# Completing a square for each off-diagonal term: 3 electrons in 4 orbitals of BF⁻ at 1.45 Å

BF⁻, with its nuclei 1.45 Å apart along z. We keep 3 electrons in 4 localized ROHF/cc-pVDZ orbitals of the doublet, and freeze the other 12. Filled in the mean field: 1 = σ(B–F). Half filled: 2 = px(B). Empty: 3 = py(B), 4 = σ*(B–F). Only the repulsion integrals that round to at least 20 millihartree in size are kept, and the mean field of the others is included in h.

H = Σ h_pq E_pq + ½ Σ (pq|rs) (E_pq E_rs − δ_qr E_ps), where E_pq = a†_p↑ a_q↑ + a†_p↓ a_q↓. It is defined by these rounded integrals, in units of 10 millihartree, with h_pq = h_qp and (pq|rs) = (qp|rs) = (rs|pq). Any others are zero.
h11 = −226, h22 = −68, h33 = −75, h44 = −72, h14 = 16
(11|11) = 98, (11|22) = 36, (11|33) = 41, (11|44) = 60, (22|22) = 38, (22|33) = 38, (22|44) = 38, (33|33) = 48, (33|44) = 43, (44|44) = 51
(14|14) = 13, (23|23) = 2, (24|24) = 2, (34|34) = 3
(11|14) = −19, (22|14) = 3, (33|14) = 3, (44|14) = −3

Proved bounds are rounded outwards, the gaps between them come from the printed numbers, and a number after “at most” is rounded up. Means, estimates and other approximate numbers below are rounded one at a time, so a list of them can miss its exact total in the last digit, and one that shows as zero may just be small. The bounds and gains that are used to compare choices come from unrounded coefficients, so a proof with rounded ones can differ from them. Choices that are combined are tuned again together, so their gains do not simply add.

The aim is to bound the lowest energy E with two up and one down electron from below, by using the Cauchy–Schwarz inequality to trade every term that moves electrons for terms that only count them.

## A trial state

H is small enough to diagonalize numerically, so we use the ground state and its energy to choose a short trial state, allowing up to nine configurations and 30 determinants in all. For an upper bound, mix these configurations, where |2↑00⟩ means a†_1↑ a†_1↓ a†_2↑ acting on the vacuum, and so on:
φ1 = |2↑00⟩
φ2 = |0↑02⟩
The determinant |2↑00⟩ has the energy −2·226 − 68 + 98 + 2·36 = −350. By the Slater–Condon rules, the lower triangle of ⟨φi|H + 350|φj⟩ is
φ1: 0
φ2: 13, 263
Take ψ = 20 φ1 − φ2. Then ⟨ψ|H + 350|ψ⟩ = −257 and ⟨ψ|ψ⟩ = 401, so E ≤ −350 − 257/401 ≤ −350.64.

## The terms to pay for

Write a1 = a_1↑ and b1 = a_1↓, x1 = a1†a1 and y1 = b1†b1 for their occupations, x1′ = 1 − x1, and so on. Let D be the part of H that is diagonal in these occupations. Measured from −350, D has the values
|2↑00⟩ 0, |20↑0⟩ 3, |200↑⟩ 31, |↓↑↑0⟩ 94, |↑↓↑0⟩ 96, |↑↑↓0⟩ 96, |↑200⟩ 98, |↑020⟩ 104, |↑↓0↑⟩ 105, |↑0↓↑⟩ 108, |↓↑0↑⟩ 116, |↓0↑↑⟩ 118, |↑↑0↓⟩ 118, |↑0↑↓⟩ 121, |↑002⟩ 138, |02↑0⟩ 251, |0↓↑↑⟩ 251, |0↑↓↑⟩ 252, |0↑↑↓⟩ 252, |0↑20⟩ 254, |020↑⟩ 254, |002↑⟩ 259, |0↑02⟩ 263, |00↑2⟩ 265

The amplitude of a single hop can depend on the other occupations. Wherever the hop can act, we can rewrite it by using x + x′ = 1 and the fixed numbers of electrons: the x add up to 2 and the y add up to 1. We choose the form whose pieces will be cheapest, which usually means factors that are rarely 1 in ψ:
a4†a1: 16 − 19 y1 + 3 x2 + 3 y2 + 3 x3 + 3 y3 − 3 y4 becomes 22 y2 + 22 y3 + 16 y4
b4†b1: 16 − 19 x1 + 3 x2 + 3 y2 + 3 x3 + 3 y3 − 3 x4 becomes 16 x1′ − 6 x2′ + 6 x3

The rest of H is then Σ t (X + X†), with these terms.

| term | X | t | 2t ⟨X⟩ in ψ |
| --- | --- | --- | --- |
| 1 | a1†b4†b1a4 | 13 | 0.00 |
| 2 | a2†b3†b2a3 | 2 | 0.00 |
| 3 | a2†b4†b2a4 | 2 | 0.00 |
| 4 | a3†b3†b2a2 | 2 | 0.00 |
| 5 | a3†b4†b3a4 | 3 | 0.00 |
| 6 | a4†b4†b1a1 | 13 | −1.30 |
| 7 | a4†b4†b2a2 | 2 | 0.00 |
| 8 | a4†b4†b3a3 | 3 | 0.00 |
| 9 | y2a4†a1 | 22 | 0.00 |
| 10 | y3a4†a1 | 22 | 0.00 |
| 11 | y4a4†a1 | 16 | 0.00 |
| 12 | x1′b4†b1 | 16 | 0.00 |
| 13 | x2′b4†b1 | −6 | 0.00 |
| 14 | x3b4†b1 | 6 | 0.00 |

## Choosing how to factor each term

If X = ±A†B, and α and β are positive with αβ ≥ t², then
α A†A + β B†B + t (X + X†) = (αA ± tB)†(αA ± tB)/α + (β − t²/α) B†B ≥ 0.
So the term can be traded for −α A†A − β B†B, which is diagonal. In a state where these two have the means p and q, the best ratio is α/β = q/p, and the trade costs 2|t| √(pq). We want the factoring with the smallest pq, among those with at most two fermion operators in each factor. To estimate p and q, use ψ, adding 0.001 to the probability of every determinant, without normalizing again, so that none is free.

Term 1, a1†b4†b1a4:
(b4a1)†(b1a4): ⟨x1y4⟩ ≈ 0.003 and ⟨x4y1⟩ ≈ 0.003, which costs about 0.08
−(b1†a1)†(b4†a4): ⟨x1y1′⟩ ≈ 0.009 and ⟨x4y4′⟩ ≈ 0.009, which costs about 0.23
(a4†a1)†(b4†b1): ⟨x1x4′⟩ ≈ 1.0055 and ⟨y1y4′⟩ ≈ 1.0035, which costs about 26.12
(b1†b4)†(a1†a4): ⟨y1′y4⟩ ≈ 0.0085 and ⟨x1′x4⟩ ≈ 0.0105, which costs about 0.25
−(a4†b4)†(a1†b1): ⟨x4′y4⟩ ≈ 0.003 and ⟨x1′y1⟩ ≈ 0.003, which costs about 0.08
(a4†b1†)†(a1†b4†): ⟨x4′y1′⟩ ≈ 0.009 and ⟨x1′y4′⟩ ≈ 0.009, which costs about 0.23
Take (b4a1)†(b1a4).

Term 6, a4†b4†b1a1:
(b4a4)†(b1a1): ⟨x4y4⟩ ≈ 0.0055 and ⟨x1y1⟩ ≈ 1.0005, which costs about 1.93
−(b1†a4)†(b4†a1): ⟨x4y1′⟩ ≈ 0.0115 and ⟨x1y4′⟩ ≈ 1.0065, which costs about 2.80
(a1†a4)†(b4†b1): ⟨x1′x4⟩ ≈ 0.0105 and ⟨y1y4′⟩ ≈ 1.0035, which costs about 2.67
(b1†b4)†(a4†a1): ⟨y1′y4⟩ ≈ 0.0085 and ⟨x1x4′⟩ ≈ 1.0055, which costs about 2.40
−(a1†b4)†(a4†b1): ⟨x1′y4⟩ ≈ 0.0055 and ⟨x4′y1⟩ ≈ 1.0005, which costs about 1.93
(a1†b1†)†(a4†b4†): ⟨x1′y1′⟩ ≈ 0.0115 and ⟨x4′y4′⟩ ≈ 1.0065, which costs about 2.80
Take (b4a4)†(b1a1).

Term 9, y2a4†a1:
(b2a4)†(b2a1): ⟨x4y2⟩ ≈ 0.003 and ⟨x1y2⟩ ≈ 0.003, which costs about 0.13
−(a1†b2)†(a4†b2): ⟨x1′y2⟩ ≈ 0.003 and ⟨x4′y2⟩ ≈ 0.003, which costs about 0.13
(y2)†(a4†a1): ⟨y2⟩ ≈ 0.006 and ⟨x1x4′⟩ ≈ 1.006, which costs about 3.42
(a1†a4)†(y2): ⟨x1′x4⟩ ≈ 0.0105 and ⟨y2⟩ ≈ 0.0060, which costs about 0.35
Take (b2a4)†(b2a1).

Term 11, y4a4†a1:
(b4a4)†(b4a1): ⟨x4y4⟩ ≈ 0.0055 and ⟨x1y4⟩ ≈ 0.0030, which costs about 0.13
−(a1†b4)†(a4†b4): ⟨x1′y4⟩ ≈ 0.0055 and ⟨x4′y4⟩ ≈ 0.0030, which costs about 0.13
(y4)†(a4†a1): ⟨y4⟩ ≈ 0.0085 and ⟨x1x4′⟩ ≈ 1.0055, which costs about 2.96
(a1†a4)†(y4): ⟨x1′x4⟩ ≈ 0.0105 and ⟨y4⟩ ≈ 0.0085, which costs about 0.30
Take (b4a4)†(b4a1).

## Balancing the squares

Factor the other terms by the same rule. The bound will be the lowest value of what is left of D, so no determinant may be lowered too far. Each proof is tuned with a small margin for rounding and a slight preference for small α and β, which can lower its bound a little. With the ratios that suit ψ, |↑002⟩ would be left at about −94.1. Shifting the ratios numerically, to make the lowest value as high as possible, gives these.

| term | t | X | α A†A | β B†B | slack in ψ |
| --- | --- | --- | --- | --- | --- |
| 1 | 13 | (b4a1)†(b1a4) | 5.98 x1y4 | 28.3 x4y1 | 0.00 |
| 2 | 2 | (b3a2)†(b2a3) | 2 x2y3 | 2 x3y2 | 0.00 |
| 3 | 2 | −(a4†b4)†(a2†b2) | 0.83 x4′y4 | 4.85 x2′y2 | 0.00 |
| 4 | 2 | (b3a3)†(b2a2) | 2 x3y3 | 2 x2y2 | 0.00 |
| 5 | 3 | (b4a3)†(b3a4) | 1.24 x3y4 | 7.28 x4y3 | 0.00 |
| 6 | 13 | (b4a4)†(b1a1) | 87.1 x4y4 | 1.95 x1y1 | 0.87 |
| 7 | 2 | −(a2†b4)†(a4†b2) | 0.14 x2′y4 | 29 x4′y2 | 0.00 |
| 8 | 3 | (b4a4)†(b3a3) | 0.21 x4y4 | 44 x3y3 | 0.00 |
| 9 | 22 | (b2a4)†(b2a1) | 22 x4y2 | 22 x1y2 | 0.00 |
| 10 | 22 | (b3a4)†(b3a1) | 22 x4y3 | 22 x1y3 | 0.00 |
| 11 | 16 | (b4a4)†(b4a1) | 16.1 x4y4 | 15.91 x1y4 | 0.04 |
| 12 | 16 | (a1†b4)†(a1†b1) | 16 x1′y4 | 16 x1′y1 | 0.04 |
| 13 | −6 | (a2†b4)†(a2†b1) | 14 x2′y4 | 2.58 x2′y1 | 0.00 |
| 14 | 6 | (b4a3)†(b1a3) | 84 x3y4 | 0.43 x3y1 | 0.00 |

What is left of D is
|2↑00⟩ −1.95, |20↑0⟩ −1.96, |200↑⟩ −1.83, |↓↑↑0⟩ 77.57, |↑↓↑0⟩ 38.15, |↑↑↓0⟩ 72, |↑200⟩ 45, |↑020⟩ 36, |↑↓0↑⟩ 56.15, |↑0↓↑⟩ 56.72, |↓↑0↑⟩ 71.7, |↓0↑↑⟩ 70.69, |↑↑0↓⟩ 95.28, |↑0↑↓⟩ −1.1, |↑002⟩ −1.44, |02↑0⟩ 218, |0↓↑↑⟩ 222.15, |0↑↓↑⟩ 220.72, |0↑↑↓⟩ 149.93, |0↑20⟩ 206, |020↑⟩ 230, |002↑⟩ 183.72, |0↑02⟩ 143.59, |00↑2⟩ 46.21
Its lowest value gives E ≥ −350 − 1.96 = −351.96. That is at most 1.32 below the upper bound. The slacks in the table account for 0.95, and determinants that are left above the lowest for 0.37.

## Looking for better squares

No ratios can do much better with these squares, because they can't rule out a mixture of determinants with about these probabilities, in which the terms lower the energy by as much as the squares allow:
|2↑00⟩ 0.860, |20↑0⟩ 0.114, |200↑⟩ 0.0046, |↑↓↑0⟩ 0.000013, |↑020⟩ 0.000020, |↑0↓↑⟩ 0.0000030, |↑0↑↓⟩ 0.00054, |↑002⟩ 0.021
These are rounded, and any under 0.000001 are left out, so they may not add up to exactly 1.

A new square can help only if it rules that mixture out.
- Another factoring can help only if its pq is smaller for the mixture.
- Putting 1 = a†a + aa† between A† and B, for any spin orbital, gives factors with one more fermion operator, which lower fewer determinants.
- A square of two products lets its term lower the energy, whatever its sign in ψ. If the term doesn't really lower the energy, add a third product that cancels the other two on ψ. Its cross terms change other terms' coefficients.

For each term, we scan all the other factorings, and all the ways to insert 1 just once in its present factoring, to find which cost least for the mixture. We also scan the terms' factors for a third product that cancels well. The candidates are the most promising few of each kind, judged by their costs and by the terms' signs in ψ.

With the best unrounded ratios, the squares so far give about −351.92. Here are the candidates that the scan picks, with costs from the unrounded probabilities, and each with the rise from that when all the ratios are balanced again (computed, not proved).
1. Factor some of term 6 as (a1†a4)†(b4†b1). Its cost for the mixture goes from 3.76 to 0.00. Rise: 0.92.
2. Insert x1 + x1′ in term 6, for −(a1†b4a4)†(x1b1). Its cost for the mixture goes from 3.76 to 0.00. Rise: 1.12.
3. Factor some of term 11 as −(a1†b4)†(a4†b4). Its cost for the mixture goes from 0.69 to 0.00. Rise: 0.51.
4. Insert x1 + x1′ in term 11, for −(a1†b4a4)†(x1b4). Its cost for the mixture goes from 0.69 to 0.00. Rise: 0.45.
5. Insert x3 + x3′ in term 13, for (a2†b4a3)†(a2†b1a3) + (a2†a3†b4)†(a2†a3†b1). Its cost for the mixture goes from 0.61 to 0.21. Rise: 0.16.
We add them in turn, largest rise first, and keep up to four that each gain more than 0.03 plus 6% of the gap to the upper bound, both alone and on top of those already kept. If together they close less than 15% of that gap, we keep none.
Take candidate 2, for a bound of about −350.80.

What can't be ruled out now is a mixture of determinants with about these probabilities, in which the terms lower the energy by as much as the squares allow:
|2↑00⟩ 0.932, |20↑0⟩ 0.064, |↓↑↑0⟩ 0.000037, |↑↓↑0⟩ 0.0000029, |↑020⟩ 0.0000045, |↑0↓↑⟩ 0.0000088, |↓0↑↑⟩ 0.000075, |↑0↑↓⟩ 0.00022, |00↑2⟩ 0.0038
These are rounded, and any under 0.000001 are left out, so they may not add up to exactly 1.

With the best unrounded ratios, the squares so far give about −350.80. Here are the candidates that the scan picks, with costs from the unrounded probabilities, and each with the rise from that when all the ratios are balanced again (computed, not proved).
1. Factor some of term 5 as −(a4†b4)†(a3†b3). Its cost for the mixture goes from 0.00 to 0.00. Rise: 0.00.
2. Factor some of term 8 as −(a3†b4)†(a4†b3). Its cost for the mixture goes from 0.00 to 0.00. Rise: 0.00.
3. Insert x2 + x2′ in term 12, for (a1†b4a2)†(a1†b1a2) + (a1†a2†b4)†(a1†a2†b1). Its cost for the mixture goes from 0.02 to 0.02. Rise: 0.00.
4. Insert x1 + x1′ in term 13, for (a2†b4a1)†(a2†b1a1) + (a1†a2†b4)†(a1†a2†b1). Its cost for the mixture goes from 0.19 to 0.05. Rise: 0.09.
5. Insert x4 + x4′ in term 14, for (b4a4a3)†(b1a4a3) + (a4†b4a3)†(a4†b1a3). Its cost for the mixture goes from 0.19 to 0.05. Rise: 0.09.
Take candidates 4 and 5, for a bound of about −350.67.

We allow only two rounds, so we stop here.

## The improved proof

| term | t | X | α A†A | β B†B | slack in ψ |
| --- | --- | --- | --- | --- | --- |
| 1 | 13 | (b4a1)†(b1a4) | 12.71 x1y4 | 13.3 x4y1 | 0.00 |
| 2 | 2 | (b3a2)†(b2a3) | 2 x2y3 | 2 x3y2 | 0.00 |
| 3 | 2 | −(a4†b4)†(a2†b2) | 1.42 x4′y4 | 2.83 x2′y2 | 0.00 |
| 4 | 2 | (b3a3)†(b2a2) | 2 x3y3 | 2 x2y2 | 0.00 |
| 5 | 3 | (b4a3)†(b3a4) | 0.6 x3y4 | 15 x4y3 | 0.00 |
| 6 | 13 | −(a1†b4a4)†(x1b1) | 251 x1′x4y4 | 0.68 x1y1 | 0.01 |
| 7 | 2 | −(a2†b4)†(a4†b2) | 0.4 x2′y4 | 10 x4′y2 | 0.00 |
| 8 | 3 | (b4a4)†(b3a3) | 0.6 x4y4 | 15 x3y3 | 0.00 |
| 9 | 22 | (b2a4)†(b2a1) | 22 x4y2 | 22 x1y2 | 0.00 |
| 10 | 22 | (b3a4)†(b3a1) | 22 x4y3 | 22 x1y3 | 0.00 |
| 11 | 16 | (b4a4)†(b4a1) | 4.41 x4y4 | 58.1 x1y4 | 0.01 |
| 12 | 16 | (a1†b4)†(a1†b1) | 4.28 x1′y4 | 59.9 x1′y1 | 0.01 |
| 13 | −6 | (a2†b4a1)†(a2†b1a1) | 24 x1x2′y4 | 1.5 x1x2′y1 | 0.00 |
| 13 | −6 | (a1†a2†b4)†(a1†a2†b1) | 1.61 x1′x2′y4 | 22.4 x1′x2′y1 | 0.00 |
| 14 | 6 | (b4a4a3)†(b1a4a3) | 1.61 x3x4y4 | 22.4 x3x4y1 | 0.00 |
| 14 | 6 | (a4†b4a3)†(a4†b1a3) | 24 x3x4′y4 | 1.5 x3x4′y1 | 0.00 |

What is left of D is
|2↑00⟩ −0.68, |20↑0⟩ −0.68, |200↑⟩ 15.52, |↓↑↑0⟩ 32.6, |↑↓↑0⟩ 59.17, |↑↑↓0⟩ 72, |↑200⟩ 64, |↑020⟩ 65, |↑↓0↑⟩ 58.17, |↑0↓↑⟩ 49, |↓↑0↑⟩ 42.8, |↓0↑↑⟩ 0, |↑↑0↓⟩ 45.77, |↑0↑↓⟩ −0.23, |↑002⟩ 37.78, |02↑0⟩ 237, |0↓↑↑⟩ 224.17, |0↑↓↑⟩ 213, |0↑↑↓⟩ 221.7, |0↑20⟩ 235, |020↑⟩ 230, |002↑⟩ 205, |0↑02⟩ 2.71, |00↑2⟩ 0.49
Its lowest value gives E ≥ −350 − 0.68 = −350.68. That is at most 0.04 below the upper bound. The slacks in the table account for 0.03, and determinants that are left above the lowest for 0.01.

## Result

So −350.68 ≤ E ≤ −350.64 is proved for this Hamiltonian. The window is 0.04 wide (about 0.40 millihartree), against the 0.64 by which the upper bound lies below the lowest determinant. Diagonalizing in floating point gives E ≈ −350.65, which isn't part of the proof.

# The same method for 3 electrons in 4 orbitals of BF⁻ at 3.80 Å

BF⁻, with its nuclei 3.80 Å apart along z. We keep 3 electrons in 4 localized ROHF/cc-pVDZ orbitals of the doublet, and freeze the other 12. Filled in the mean field: 1 = pz(F). Half filled: 2 = px(B). Empty: 3 = py(B), 4 = pz(B).

H = Σ h_pq E_pq + ½ Σ (pq|rs) (E_pq E_rs − δ_qr E_ps), where E_pq = a†_p↑ a_q↑ + a†_p↓ a_q↓. It is defined by these rounded integrals, in units of 10 millihartree, with h_pq = h_qp and (pq|rs) = (qp|rs) = (rs|pq). Any others are zero.
h11 = −107, h22 = −45, h33 = −45, h44 = −46, h14 = −5
(11|11) = 83, (11|22) = 14, (11|33) = 14, (11|44) = 16, (22|22) = 45, (22|33) = 41, (22|44) = 41, (33|33) = 48, (33|44) = 43, (44|44) = 48
(14|14) = 1, (23|23) = 2, (24|24) = 2, (34|34) = 2
(11|14) = 6, (22|14) = −2, (33|14) = −2, (44|14) = −2

The aim is to bound the lowest energy E with two up and one down electron from below, by using the Cauchy–Schwarz inequality to trade every term that moves electrons for terms that only count them.

## A trial state

H is small enough to diagonalize numerically, so we use the ground state and its energy to choose a short trial state, allowing up to nine configurations and 30 determinants in all. For an upper bound, mix these configurations, where |2↑00⟩ means a†_1↑ a†_1↓ a†_2↑ acting on the vacuum, and so on:
φ1 = |2↑00⟩
φ2 = |↑↑0↓⟩ − |↓↑0↑⟩
The determinant |2↑00⟩ has the energy −2·107 − 45 + 83 + 2·14 = −148. By the Slater–Condon rules, the lower triangle of ⟨φi|H + 148|φj⟩ is
φ1: 0
φ2: 2, 42
Take ψ = 20 φ1 − φ2. Then ⟨ψ|H + 148|ψ⟩ = −38 and ⟨ψ|ψ⟩ = 402, so E ≤ −148 − 38/402 ≤ −148.09.

## The terms to pay for

Measured from −148, D has the values
|2↑00⟩ 0, |20↑0⟩ 0, |200↑⟩ 2, |↓↑↑0⟩ 18, |↓↑0↑⟩ 19, |↑↓↑0⟩ 20, |↑↑↓0⟩ 20, |↑↓0↑⟩ 20, |↓0↑↑⟩ 21, |↑↑0↓⟩ 21, |↑0↓↑⟩ 22, |↑0↑↓⟩ 23, |↑200⟩ 24, |↑020⟩ 27, |↑002⟩ 28, |0↓↑↑⟩ 135, |0↑↓↑⟩ 135, |0↑↑↓⟩ 135, |020↑⟩ 137, |02↑0⟩ 138, |0↑02⟩ 139, |0↑20⟩ 141, |00↑2⟩ 143, |002↑⟩ 144

The amplitude of a single hop can depend on the other occupations. Wherever the hop can act, we can rewrite it by using x + x′ = 1 and the fixed numbers of electrons: the x add up to 2 and the y add up to 1. We choose the form whose pieces will be cheapest, which usually means factors that are rarely 1 in ψ:
a4†a1: −5 + 6 y1 − 2 x2 − 2 y2 − 2 x3 − 2 y3 − 2 y4 becomes −y1 − 9 y2 − 9 y3 − 9 y4
b4†b1: −5 + 6 x1 − 2 x2 − 2 y2 − 2 x3 − 2 y3 − 2 x4 becomes −8 x1′ − x2′ − x2

The rest of H is then Σ t (X + X†), with these terms.

| term | X | t | 2t ⟨X⟩ in ψ |
| --- | --- | --- | --- |
| 1 | a1†b4†b1a4 | 1 | 0.00 |
| 2 | a2†b3†b2a3 | 2 | 0.00 |
| 3 | a2†b4†b2a4 | 2 | 0.00 |
| 4 | a3†b3†b2a2 | 2 | 0.00 |
| 5 | a3†b4†b3a4 | 2 | 0.00 |
| 6 | a4†b4†b1a1 | 1 | 0.00 |
| 7 | a4†b4†b2a2 | 2 | 0.00 |
| 8 | a4†b4†b3a3 | 2 | 0.00 |
| 9 | y1a4†a1 | −1 | −0.10 |
| 10 | y2a4†a1 | −9 | 0.00 |
| 11 | y3a4†a1 | −9 | 0.00 |
| 12 | y4a4†a1 | −9 | 0.00 |
| 13 | x1′b4†b1 | −8 | 0.00 |
| 14 | x2b4†b1 | −1 | −0.10 |
| 15 | x2′b4†b1 | −1 | 0.00 |

## Choosing how to factor each term

Term 9, y1a4†a1:
(b1a4)†(b1a1): ⟨x4y1⟩ ≈ 0.0055 and ⟨x1y1⟩ ≈ 0.9980, which costs about 0.15
−(a1†b1)†(a4†b1): ⟨x1′y1⟩ ≈ 0.0055 and ⟨x4′y1⟩ ≈ 0.9980, which costs about 0.15
(y1)†(a4†a1): ⟨y1⟩ ≈ 1.004 and ⟨x1x4′⟩ ≈ 1.006, which costs about 2.01
(a1†a4)†(y1): ⟨x1′x4⟩ ≈ 0.0105 and ⟨y1⟩ ≈ 1.0035, which costs about 0.21
Take (b1a4)†(b1a1).

Term 10, y2a4†a1:
(b2a4)†(b2a1): ⟨x4y2⟩ ≈ 0.003 and ⟨x1y2⟩ ≈ 0.003, which costs about 0.05
−(a1†b2)†(a4†b2): ⟨x1′y2⟩ ≈ 0.003 and ⟨x4′y2⟩ ≈ 0.003, which costs about 0.05
(y2)†(a4†a1): ⟨y2⟩ ≈ 0.006 and ⟨x1x4′⟩ ≈ 1.006, which costs about 1.40
(a1†a4)†(y2): ⟨x1′x4⟩ ≈ 0.010 and ⟨y2⟩ ≈ 0.006, which costs about 0.14
Take (b2a4)†(b2a1).

Term 12, y4a4†a1:
(b4a4)†(b4a1): ⟨x4y4⟩ ≈ 0.003 and ⟨x1y4⟩ ≈ 0.005, which costs about 0.07
−(a1†b4)†(a4†b4): ⟨x1′y4⟩ ≈ 0.003 and ⟨x4′y4⟩ ≈ 0.005, which costs about 0.07
(y4)†(a4†a1): ⟨y4⟩ ≈ 0.0085 and ⟨x1x4′⟩ ≈ 1.0055, which costs about 1.66
(a1†a4)†(y4): ⟨x1′x4⟩ ≈ 0.0105 and ⟨y4⟩ ≈ 0.0085, which costs about 0.17
Take (b4a4)†(b4a1).

Term 13, x1′b4†b1:
(a1†b4)†(a1†b1): ⟨x1′y4⟩ ≈ 0.003 and ⟨x1′y1⟩ ≈ 0.005, which costs about 0.06
−(a1†b1†)†(a1†b4†): ⟨x1′y1′⟩ ≈ 0.009 and ⟨x1′y4′⟩ ≈ 0.011, which costs about 0.16
(x1′)†(b4†b1): ⟨x1′⟩ ≈ 0.0145 and ⟨y1y4′⟩ ≈ 1.0035, which costs about 1.93
(b1†b4)†(x1′): ⟨y1′y4⟩ ≈ 0.0085 and ⟨x1′⟩ ≈ 0.0145, which costs about 0.18
Take (a1†b4)†(a1†b1).

Term 14, x2b4†b1:
(b4a2)†(b1a2): ⟨x2y4⟩ ≈ 0.0055 and ⟨x2y1⟩ ≈ 1.0005, which costs about 0.15
−(b1†a2)†(b4†a2): ⟨x2y1′⟩ ≈ 0.0115 and ⟨x2y4′⟩ ≈ 1.0065, which costs about 0.22
(x2)†(b4†b1): ⟨x2⟩ ≈ 1.012 and ⟨y1y4′⟩ ≈ 1.004, which costs about 2.02
(b1†b4)†(x2): ⟨y1′y4⟩ ≈ 0.0085 and ⟨x2⟩ ≈ 1.0120, which costs about 0.19
Take (b4a2)†(b1a2).

## Balancing the squares

Factor the other terms by the same rule. With the ratios that suit ψ, |↑002⟩ would be left at about −15.1. Shifting the ratios numerically, to make the lowest value as high as possible, gives these.

| term | t | X | α A†A | β B†B | slack in ψ |
| --- | --- | --- | --- | --- | --- |
| 1 | 1 | (b4a1)†(b1a4) | 2.5 x1y4 | 0.4 x4y1 | 0.01 |
| 2 | 2 | (b3a2)†(b2a3) | 2 x2y3 | 2 x3y2 | 0.00 |
| 3 | 2 | (b4a2)†(b2a4) | 3.99 x2y4 | 1.01 x4y2 | 0.01 |
| 4 | 2 | (b3a3)†(b2a2) | 2.34 x3y3 | 1.71 x2y2 | 0.00 |
| 5 | 2 | (b4a3)†(b3a4) | 2.65 x3y4 | 1.51 x4y3 | 0.00 |
| 6 | 1 | (b4a4)†(b1a1) | 4 x4y4 | 0.25 x1y1 | 0.25 |
| 7 | 2 | (b4a4)†(b2a2) | 0.24 x4y4 | 17 x2y2 | 0.00 |
| 8 | 2 | (b4a4)†(b3a3) | 0.2 x4y4 | 20 x3y3 | 0.00 |
| 9 | −1 | (b1a4)†(b1a1) | 1.5 x4y1 | 0.67 x1y1 | 0.57 |
| 10 | −9 | (b2a4)†(b2a1) | 14.4 x4y2 | 5.63 x1y2 | 0.00 |
| 11 | −9 | (b3a4)†(b3a1) | 16.6 x4y3 | 4.88 x1y3 | 0.00 |
| 12 | −9 | (b4a4)†(b4a1) | 9 x4y4 | 9 x1y4 | 0.02 |
| 13 | −8 | (a1†b4)†(a1†b1) | 8 x1′y4 | 8 x1′y1 | 0.02 |
| 14 | −1 | (b4a2)†(b1a2) | 4 x2y4 | 0.25 x2y1 | 0.16 |
| 15 | −1 | (a2†b4)†(a2†b1) | 4 x2′y4 | 0.25 x2′y1 | 0.00 |

What is left of D is
|2↑00⟩ −1.17, |20↑0⟩ −1.17, |200↑⟩ −1.07, |↓↑↑0⟩ 9.75, |↓↑0↑⟩ 8.85, |↑↓↑0⟩ 12.37, |↑↑↓0⟩ 13.12, |↑↓0↑⟩ −1.04, |↓0↑↑⟩ 10.85, |↑↑0↓⟩ 1.51, |↑0↓↑⟩ −0.99, |↑0↑↓⟩ 4.85, |↑200⟩ −0.34, |↑020⟩ −0.22, |↑002⟩ −0.94, |0↓↑↑⟩ 117.59, |0↑↓↑⟩ 114.89, |0↑↑↓⟩ 116.36, |020↑⟩ 102.88, |02↑0⟩ 117.29, |0↑02⟩ 109.57, |0↑20⟩ 116.66, |00↑2⟩ 114.91, |002↑⟩ 103.55
Its lowest value gives E ≥ −148 − 1.17 = −149.17. That is at most 1.08 below the upper bound. The slacks in the table account for 1.04, and determinants that are left above the lowest for 0.03. Rounding accounts for the remaining 0.01.

## Looking for better squares

No ratios can do much better with these squares, because they can't rule out a mixture of determinants with about these probabilities, in which the terms lower the energy by as much as the squares allow:
|2↑00⟩ 0.00060, |20↑0⟩ 0.576, |200↑⟩ 0.365, |↑↓0↑⟩ 0.00038, |↑↑0↓⟩ 0.000036, |↑0↓↑⟩ 0.00016, |↑0↑↓⟩ 0.0000089, |↑200⟩ 0.00069, |↑020⟩ 0.00050, |↑002⟩ 0.057
These are rounded, and any under 0.000001 are left out, so they may not add up to exactly 1.

With the best unrounded ratios, the squares so far give about −149.11. Here are the candidates that the scan picks, with costs from the unrounded probabilities, and each with the rise from that when all the ratios are balanced again (computed, not proved).
1. Insert x1 + x1′ in term 6, for −(a1†b4a4)†(x1b1). Its cost for the mixture goes from 0.46 to 0.00. Rise: 0.37.
2. Factor some of term 9 as −(a1†b1)†(a4†b1). Its cost for the mixture goes from 1.17 to 0.00. Rise: 0.63.
3. Insert x1 + x1′ in term 9, for −(a1†b1a4)†(x1b1). Its cost for the mixture goes from 1.17 to 0.00. Rise: 0.63.
4. Factor some of term 12 as −(a1†b4)†(a4†b4). Its cost for the mixture goes from 1.02 to 0.00. Rise: 0.39.
5. Insert x1 + x1′ in term 12, for −(a1†b4a4)†(x1b4). Its cost for the mixture goes from 1.02 to 0.00. Rise: 0.38.
6. Square a1†b4 − a1†b1 − 0.05 a4†b1 for term 13. That term's full cost for the mixture is 0.00, and it contributes 0.00 in ψ. Rise: 0.88.
Take candidates 4 and 6, for a bound of about −148.14. The other large rises overlap with these.

We scan again, and try five candidates, but none adds enough to keep. The best would raise the bound by about 0.01 (computed, not proved).

## The improved proof

With |A|² = A†A, subtract
15.9|a1†b4 − a1†b1 − 0.05 a4†b1|², which takes 15.9 x1′y4 + 15.9 x1′y1 + 0.03975 x4′y1 from D
That leaves t = 0.205 for term 6, t = −0.205 for term 9 and t = 7.9 for term 13.

| term | t | X | α A†A | β B†B | slack in ψ |
| --- | --- | --- | --- | --- | --- |
| 1 | 1 | (b4a1)†(b1a4) | 2 x1y4 | 0.5 x4y1 | 0.01 |
| 2 | 2 | (b3a2)†(b2a3) | 2 x2y3 | 2 x3y2 | 0.00 |
| 3 | 2 | (b4a2)†(b2a4) | 1.94 x2y4 | 2.07 x4y2 | 0.00 |
| 4 | 2 | (b3a3)†(b2a2) | 2 x3y3 | 2 x2y2 | 0.00 |
| 5 | 2 | (b4a3)†(b3a4) | 2 x3y4 | 2 x4y3 | 0.00 |
| 6 | 0.205 | (b4a4)†(b1a1) | 9.2 x4y4 | 0.01 x1y1 | 0.01 |
| 7 | 2 | (b4a4)†(b2a2) | 0.92 x4y4 | 4.38 x2y2 | 0.00 |
| 8 | 2 | (b4a4)†(b3a3) | 0.92 x4y4 | 4.38 x3y3 | 0.00 |
| 9 | −0.205 | (b1a4)†(b1a1) | 1.5 x4y1 | 0.03 x1y1 | 0.01 |
| 10 | −9 | (b2a4)†(b2a1) | 9 x4y2 | 9 x1y2 | 0.00 |
| 11 | −9 | (b3a4)†(b3a1) | 9 x4y3 | 9 x1y3 | 0.00 |
| 12 | −9 | −(a1†b4)†(a4†b4) | 37.1 x1′y4 | 2.19 x4′y4 | 0.01 |
| 13 | 7.9 | (a1†b4)†(a1†b1) | 57.7 x1′y4 | 1.09 x1′y1 | 0.00 |
| 14 | −1 | (b4a2)†(b1a2) | 14 x2y4 | 0.08 x2y1 | 0.02 |
| 15 | −1 | (a2†b4)†(a2†b1) | 14 x2′y4 | 0.08 x2′y1 | 0.00 |

What is left of D is
|2↑00⟩ −0.15975, |20↑0⟩ −0.15975, |200↑⟩ −0.12, |↓↑↑0⟩ 0.89025, |↓↑0↑⟩ −0.07, |↑↓↑0⟩ 9, |↑↑↓0⟩ 9, |↑↓0↑⟩ −0.07, |↓0↑↑⟩ 1.93, |↑↑0↓⟩ 0.87, |↑0↓↑⟩ 2, |↑0↑↓⟩ 2.81, |↑200⟩ 8.62, |↑020⟩ 11.62, |↑002⟩ 0.96, |0↓↑↑⟩ 121.93, |0↑↓↑⟩ 122, |0↑↑↓⟩ 4.17, |020↑⟩ 119.55, |02↑0⟩ 129.62, |0↑02⟩ 1.32, |0↑20⟩ 132.62, |00↑2⟩ 5.26, |002↑⟩ 126.62
Its lowest value gives E ≥ −148 − 0.15975 = −148.15975. That is at most 0.07 below the upper bound. The slacks in the table account for 0.06, the squares of three products for 0.00, and determinants that are left above the lowest for 0.00. Rounding accounts for the remaining 0.01.

## Result

So, rounding outwards, −148.16 ≤ E ≤ −148.09 is proved for this Hamiltonian. The window is 0.07 wide (about 0.70 millihartree), against the 0.09 by which the upper bound lies below the lowest determinant. Diagonalizing in floating point gives E ≈ −148.10, which isn't part of the proof.